Weighted Anderson clusters for a spin-(2, ½, ½, ½) Heisenberg strip with four sites, one triangle and two squares per cell

Each cell n ∈ ℤ has spins aₙ, bₙ, cₙ and dₙ of lengths 2, ½, ½ and ½ (ħ = 1), and

H = Σₙ [2 (aₙ·bₙ + aₙ·dₙ + bₙ·cₙ) + aₙ·cₙ + bₙ·aₙ₊₁ + cₙ·bₙ₊₁ + dₙ·bₙ₊₁].

Bound the ground-state energy per cell, e, by sharing each coupling among its copies in a finite cluster, equally and then optimally.

Gaps come from the printed, rounded bounds.

If the translates of K add up to H, then e is at least K's lowest level. All bounds are verified and rounded outwards. On the consecutive sites a₁, b₁, c₁, d₁, a₂, b₂ (written a₁…b₂), equal shares give

K = a₁·b₁ + a₂·b₂ + a₁·c₁ + 2 (a₁·d₁ + b₁·c₁) + b₁·a₂ + c₁·b₂ + d₁·b₂.

The lowest sectors of K begin at −7.464 for total spin 0 (6 multiplets), −7.738 for 1 (14), −7.988 for 2 (16) and −7.036 for 3 (15). So e ≥ −7.988.

The lowest multiplet has ⟨a₁·b₁⟩ = −0.75 and ⟨a₂·b₂⟩ = −1.45. To first order, moving part of a positive coupling to a copy with a higher mean raises the level. Optimizing and rounding gives

K = 1.75 a₁·b₁ + 0.25 a₂·b₂ + a₁·c₁ + 2 a₁·d₁ + 2 b₁·c₁ + b₁·a₂ + c₁·b₂ + d₁·b₂.

The lowest sectors of K begin at −5.793 for total spin 0, −7.164 for 1, −7.704 for 2 and −7.714 for 3. So e ≥ −7.714. This cluster's −7.705 in the table below uses the shares before rounding.

Matrix-product states of bond dimension χ give e ≤ −6.444 (χ = 2), −7.270 (χ = 4), −7.428 (χ = 8), −7.458 (χ = 16) and −7.461 (χ = 32 to 48). For 9 of the 14 clusters tried, picked by their results, the table has the lower bound with equal shares, that level's total spin, and the bound with optimized shares. A gap is the distance to −7.461 as a fraction of |e| ≈ 7.461.

cluster | spins | states | equal shares | total spin | gap | optimized | gap | time
a₁…b₂ | 6 | 400 | −7.988 | 2 | 7.1% | −7.705 | 3.3% | 0.03 s
b₁…d₂ | 7 | 320 | −9.220 | 1 | 24% | −8.405 | 13% | 0.03 s
a₁…c₂ | 7 | 800 | −7.838 | 3/2 | 5.1% | −7.700 | 3.2% | 0.06 s
c₁…a₃ | 7 | 800 | −8.137 | 7/2 | 9.1% | −8.137 | 9.1% | 0.01 s
d₁…b₃ | 7 | 800 | −8.084 | 5/2 | 8.4% | −7.705 | 3.3% | 0.04 s
a₁…d₂ | 8 | 1600 | −7.780 | 1 | 4.3% | −7.656 | 2.6% | 0.1 s
b₁…b₃ | 9 | 3200 | −8.747 | 5/2 | 17% | −7.635 | 2.3% | 0.3 s
a₁…b₃ | 10 | 16000 | −7.731 | 5/2 | 3.6% | −7.565 | 1.4% | 1 s
b₁…d₃ | 11 | 12800 | −8.442 | 3/2 | 13% | −7.582 | 1.6% | 0.7 s

So −7.565 ≤ e ≤ −7.461. The lower bound comes from the row a₁…b₃, whose shares are listed below. Optimized, a₁…b₂ already beats the −7.731 of ten spins with equal shares. The cluster b₁…d₂, which cuts a₁·b₁, a₁·c₁, a₁·d₁, c₀·b₁, d₀·b₁ on the left and b₂·a₃, c₂·b₃, d₂·b₃ on the right, leaves an optimized gap of 0.944, which is 3.9 times the 0.239 of a₁…c₂, which cuts b₀·a₁, c₀·b₁, d₀·b₁ on the left and a₂·d₂, b₂·a₃, c₂·b₃ on the right. On b₁…b₃ optimizing gains 1.112. With the rest kept equal, reweighting aₙ·bₙ and bₙ·cₙ alone recovers 78% of the unrounded gain; bₙ·aₙ₊₁, cₙ·bₙ₊₁ and dₙ·bₙ₊₁ alone, 18% (separate gains need not add up).

On a₁…b₃, the rounded shares below, listed from left to right, prove e ≥ −7.565. At the optimum, some state of the lowest level gives all copies of a term one mean. The means are uncertified.

term | copies' means at equal shares | new shares | common mean at the optimum | trial state
aₙ·bₙ | −1.13, −0.90, −1.46 | 0.69, 1.22, 0.09 | −1.251 | −1.294
aₙ·cₙ | −1.40, −1.35 | 0.34, 0.66 | −1.390 | −1.427
aₙ·dₙ | −1.49, −1.49 | 0.58, 1.42 | −1.489 | −1.491
bₙ·cₙ | 0.13, 0.06 | 0.4, 1.6 | 0.161 | 0.182
bₙ·aₙ₊₁ | −1.07, −1.20 | 0.51, 0.49 | −0.873 | −0.808
cₙ·bₙ₊₁ | −0.09, −0.09 | 0.78, 0.22 | −0.109 | −0.034
dₙ·bₙ₊₁ | −0.01, −0.002 | 0.54, 0.46 | −0.033 | 0.014

Periodic rings have the uncertified energies per cell −7.3086 for 2 cells (above [−7.565, −7.461]) and −7.4176 for 3 (above).

With coupling J on aₙ·cₙ, bₙ·aₙ₊₁, cₙ·bₙ₊₁ and dₙ·bₙ₊₁, the cluster a₁…b₂ has these rounded best shares. The upper bounds use χ ≤ 16.

J | equal-share bound | shares of aₙ·bₙ | e ≥ | e ≤
0.25 | −6.613 | 1.75, 0.25 | −6.452 | −6.390
0.5 | −6.695 | 1.6, 0.4 | −6.532 | −6.418
1.5 | −9.466 | 1.6, 0.4 | −9.117 | −8.660
2 | −11.040 | 1.5, 0.5 | −10.692 | −10.000